Moment bounds for a linear bridge between two t₂g⁴ ions

The cluster has eight orbitals and 12 electrons, with model parameters in eV:
- ion A: orbitals xz, yz and xy at ε = −5.5, with xz raised by 0.3; U = 3, J = 0.5
- ligand L: orbitals x and y at ε = −6; U = 3, J = 0.6
- ion B: orbitals xz, yz and xy at ε = −5.5, with xy raised by 0.3; U = 3, J = 0.5
Each atom has Σ εᵢnᵢ + U Σ nᵢ↑nᵢ↓, plus Kanamori's (U − 5J/2)nᵢnⱼ − 2J Sᵢ·Sⱼ + J(c†ᵢ↑c†ᵢ↓cⱼ↓cⱼ↑ + h.c.) for each pair of its orbitals. The hopping −t Σσ (c†ᵢσ cⱼσ + h.c.) has t = 0.5 for A(xz)–L(x), A(yz)–L(y), B(xz)–L(x) and B(yz)–L(y).

E(S) is this finite model's lowest energy with total spin S, measured from −32.4 eV, the rounded minimum without hopping. Do high-degree operators on single atoms or bilinears between atoms give the better lower bound?

Bounds are rounded outwards (lower ones down, upper ones up). Gaps and percentages come from the printed numbers, and those marked ≤ are rounded up.

Writing n(s) for n electrons with spin s, the interacting atoms have these lowest energies at and near their fillings:
- A and B: 3(1/2) at −10.283; 3(3/2) at −11.7; 4(0) at −9.346; 4(1) at −10.2; 5(1/2) at −7.2
- L: 2(0) at −9.6; 2(1) at −10.8; 3(1/2) at −12; 4(0) at −12

Without hopping, a lowest state has 4(1) on A, 4(0) on L and 4(1) on B, at −10.2 − 12 − 10.2. With it, numerical eigenvectors give E(0) ≤ −0.2416, E(1) ≤ −0.2396 and E(2) ≤ −0.2354. For certified lower bounds we minimize ⟨H⟩ over symmetric moments that make ⟨X†Y⟩ positive semidefinite for X and Y in one list for the whole cluster, in a state annihilated by Σnᵢ − 12, by the total Sᶻ − S and S⁺, and by operators that lead to an impossible sector. The list always has 1, c, c† and the bilinears within each atom.

One route adds the bilinears between atoms, which gives the D, Q and G conditions. The other makes each interacting atom's density matrix positive, and adds the spin-½ parts of its cubic operators c†cc and quintic ones c†c†ccc, with adjoints, in which just one orbital, a hopping one, appears an odd number of times. For example, with A's orbitals numbered in order, the commutator of c₁↑ with that atom's energy is −5.2c₁↑ + 3n₁↓c₁↑ + 1.5n₂↑c₁↑ + 2n₂↓c₁↑ − 0.5S⁻₂c₁↓ + 0.5c†₁↓c₂↓c₂↑ + 1.5n₃↑c₁↑ + 2n₃↓c₁↑ − 0.5S⁻₃c₁↓ + 0.5c†₁↓c₃↓c₃↑. Spin dressing adds Sᶻc↑ + S⁻c↓, with an ion's spin and another atom's hopping electron.

constraints | moments for each S | seconds | E(0) ≥ | E(1) ≥ | E(2) ≥ | gap/|E(0)|
atomic density matrices | 185, 383, 383 | 0.6 | −0.465 | −0.438 | −0.2868 | 92%
those + cubic | 467, 947, 947 | 6.4 | −0.2767 | −0.2680 | −0.2431 | 15%
those + cubic + quintic | 2609, >3600, >3600 | 12 | −0.2665 | not solved | not solved | 10%
DQG | 280, 678, 678 | 2.4 | −0.2446 | −0.2408 | −0.2356 | 1.2%
DQG + atomic density matrices | 341, 803, 803 | 8.3 | −0.2446 | −0.2408 | −0.2356 | 1.2%
both routes | 2693, >3600, >3600 | 12 | −0.2441 | not solved | not solved | 1.0%
both + spin dressing | 3051, >3600, >3600 | 15 | −0.2432 | not solved | not solved | 0.66%

For the singlet, which hopping takes down to −0.242 eV, the atomic route leaves 8.3 times the gap that DQG does. The trial states put the triplet 2 meV above the singlet, and the table proves at least 0.8 meV. These are some uncertified optimal moments for S = 0, each rounded on its own, where a hop is Σσ (c†c + h.c.).

mean of | first row | with cubic | DQG | last row | trial state, symmetrized
electrons in A(xz) | 1.000 | 1.018 | 1.022 | 1.022 | 1.022
electrons in A(yz) | 1.142 | 1.054 | 1.029 | 1.028 | 1.026
electrons in A(xy) | 2.000 | 1.999 | 1.998 | 1.999 | 2.000
electrons in L(x) | 1.924 | 1.952 | 1.961 | 1.964 | 1.951
electrons in L(y) | 1.935 | 1.950 | 1.963 | 1.961 | 1.974
electrons in B(xz) | 1.462 | 1.505 | 1.403 | 1.489 | 1.027
electrons in B(yz) | 1.538 | 1.522 | 1.624 | 1.538 | 1.999
electrons in B(xy) | 1.000 | 1.000 | 1.000 | 1.000 | 1.000
spin squared on A | 1.823 | 1.899 | 1.934 | 1.936 | 1.938
spin squared on B | 2.000 | 1.961 | 1.960 | 1.962 | 1.964
hop A(xz)–L(x) | 0.552 | 0.372 | 0.306 | 0.302 | 0.306
hop A(yz)–L(y) | 0.474 | 0.379 | 0.328 | 0.327 | 0.316
hop L(x)–B(xz) | 0.405 | 0.222 | 0.213 | 0.181 | 0.332
hop L(y)–B(yz) | 0.348 | 0.223 | 0.139 | 0.166 | 0.009
spin product of A and B | −1.858 | −1.893 | −1.919 | −1.921 | −1.923

Scaling every hopping changes the comparison as follows.

S | factor | E(S) ≤ | with cubic | gap | DQG | gap
0 | 0.25 | −0.015148 | −0.01560 | 3.0% | −0.015162 | 0.092%
0 | 0.5 | −0.06055 | −0.0641 | 5.9% | −0.06075 | 0.33%
0 | 2 | −0.9821 | −1.241 | 26% | −1.0188 | 3.7%
0 | 4 | −4.5294 | −4.825 | 6.5% | −4.5877 | 1.3%
1 | 0.25 | −0.015139 | −0.01546 | 2.1% | −0.015142 | ≤0.02%
1 | 0.5 | −0.060418 | −0.0630 | 4.3% | −0.060458 | 0.066%
1 | 2 | −0.9458 | −1.187 | 26% | −0.9715 | 2.7%
1 | 4 | −3.8003 | −4.283 | 13% | −3.8172 | 0.44%
2 | 0.25 | −0.015121 | −0.015163 | 0.28% | −0.015123 | ≤0.02%
2 | 0.5 | −0.060136 | −0.06076 | 1.0% | −0.060143 | ≤0.02%
2 | 2 | −0.88004 | −0.9252 | 5.1% | −0.88102 | 0.11%
2 | 4 | −2.9566 | −3.067 | 3.7% | −2.9606 | 0.14%